Thermal correlation of the spin-½ Ising ferromagnet in a tilted field on the chain at T = 3

The infinite chain has a site at each integer. Bonds join sites that differ by 1. Each site has Pauli matrices X, Y, Z, and H is the sum of −ZᵢZⱼ over bonds and −2 Xᵢ − Zᵢ over sites. Bound ⟨Z₁Z₂⟩, where spin 1 is on the site at 0 and spin 2 is on the site at 1, in any equilibrium state at temperature T = 3 that has all of H's symmetries.

Bounds are rounded outwards (lower ones down, upper ones up), unless marked "about". Gaps come from the printed numbers.

In equilibrium no local operator a can lower the free energy, which gives the energy–entropy balance ⟨a†[H,a]⟩/T ≥ ⟨a†a⟩ ln(⟨a†a⟩/⟨aa†⟩). The right side is convex, and so at least its tangent (1 + t)⟨a†a⟩ − c⟨aa†⟩ whenever c ≥ eᵗ.

Let spins 3 and 4 be those at positions −1 and 2. Then [H, X₁] = −2iY₁Z₂ − 2iY₁Z₃ − 2iY₁ and [H, Z₁] = 4iY₁, and so on. Symmetry, with complex conjugation, reduces the averages needed below to m₁ = ⟨Z₁Z₂⟩, m₂ = ⟨X₁⟩, m₃ = ⟨Z₁⟩, m₄ = ⟨X₁Z₂⟩, m₅ = ⟨X₁X₂⟩, m₆ = ⟨Y₁Y₂⟩, m₇ = ⟨Z₂Z₃⟩, m₈ = ⟨X₁Z₂Z₃⟩, m₉ = ⟨Y₁Y₂Z₃⟩ and m₁₀ = ⟨X₁X₂Z₃⟩. Each inequality is scaled to whole numbers.

For a lower bound:
a = −iY₂ − Z₂ has ⟨a†a⟩ = 2 + 2m₂, ⟨aa†⟩ = 2 − 2m₂ and ⟨a†[H,a]⟩ = 8 + 4m₁ + 8m₂ + 2m₃, and with t = 3/2, c = 9/2 gives 10 + 2m₁ − 17m₂ + m₃ ≥ 0.
a = X₂ + iY₂ − Z₂ has ⟨a†a⟩ = 3 − 2m₂ − 2m₃, ⟨aa†⟩ = 3 + 2m₂ + 2m₃ and ⟨a†[H,a]⟩ = −12 + 8m₁ + 10m₂ + 4m₄, and with t = −3/2, c = 1/4 gives −21 + 32m₁ + 34m₂ − 6m₃ + 16m₄ ≥ 0.
a = X₂ + iY₂ − Z₂, again, with t = −2, c = 1/7 gives −6 + 28m₁ + 17m₂ − 18m₃ + 14m₄ ≥ 0.
Stationarity, ⟨[H, Y₂]⟩ = 0, gives −m₂ + 2m₃ − 2m₄ = 0.
Added with weights 7, 2, 7, 65, these make −14 + 274m₁ + 3m₂ − m₃ ≥ 0. As no m exceeds 1 in size, m₁ ≥ 5/137, about 0.036.

For an upper bound:
a = X₂ − X₁ + iY₁Z₂ − iZ₁Y₂ has ⟨a†a⟩ = 4 + 4m₁ − 4m₅ + 4m₆, ⟨aa†⟩ = 4 − 4m₁ − 4m₅ − 4m₆ and ⟨a†[H,a]⟩ = 8 + 16m₁ + 16m₃ − 8m₅ + 8m₆ + 8m₇, and with t = 2, c = 15/2 gives 31 − 55m₁ + 8m₃ − 31m₅ − 59m₆ + 4m₇ ≥ 0.
a = −iY₂ − Z₂ + X₁Z₂ − iY₁ has ⟨a†a⟩ = 4 + 2m₁ − 2m₅ + 2m₆, ⟨aa†⟩ = 4 − 2m₁ − 4m₂ + 2m₅ + 2m₆ and ⟨a†[H,a]⟩ = 12 + 16m₁ + 6m₂ + 10m₃ − 2m₄ − 12m₅ + 8m₆ + 4m₇ − 2m₈, and with t = 2, c = 15/2 gives 66 − 47m₁ − 84m₂ + 10m₃ − 2m₄ + 51m₅ + 35m₆ + 4m₇ − 2m₈ ≥ 0.
The positive operator (1 − Z₁X₃)(1 − X₁Z₂Z₃) gives 1 − m₄ − m₈ + m₉ ≥ 0.
Stationarity, ⟨[H, Y₁Z₂]⟩ = 0, gives −2m₁ + m₂ + m₄ + 2m₆ + m₈ = 0.
Stationarity, ⟨[H, X₁Y₂]⟩ = 0, gives −2m₄ + m₅ − m₆ − m₉ + m₁₀ = 0.
Added with weights 3, 1, 27, 84, 27, these make 186 − 380m₁ + 34m₃ + m₄ − 15m₅ − m₆ + 16m₇ + 55m₈ + 27m₁₀ ≥ 0. As no m exceeds 1 in size, m₁ ≤ 67/76, about 0.882.

Imposing this for every a on k connected sites, at 12 equally spaced t up to ±2.2, with stationarity and positive density matrices on k + 1 sites, is a semidefinite program. Gaps are relative to a 14-site cluster's uncertified 0.38.
k | shapes of k sites | unknown averages | m₁ ≥ | m₁ ≤ | gap | time
1 | 1 | 6 | 0.209 | 0.950 | 195% | 0.08 s
2 | 1 | 20 | 0.302 | 0.507 | 54% | 0.3 s
3 | 1 | 63 | 0.356 | 0.421 | 17% | 2 s

At k = 3, the range is [−0.677, 0.624] without the balance inequalities, [0.354, 0.624] with only the negative t, [0.196, 0.423] with only the positive t, and [0.356, 0.430] with four t up to ±1.8. Leaving out stationarity gives [0.308, 0.466]. At other temperatures, with the t spaced to suit, it is [0.085, 0.094] at T = 12, [0.173, 0.205] at T = 6, [0.555, 0.619] at T = 3/2 and [0.618, 0.624] at T = 3/4.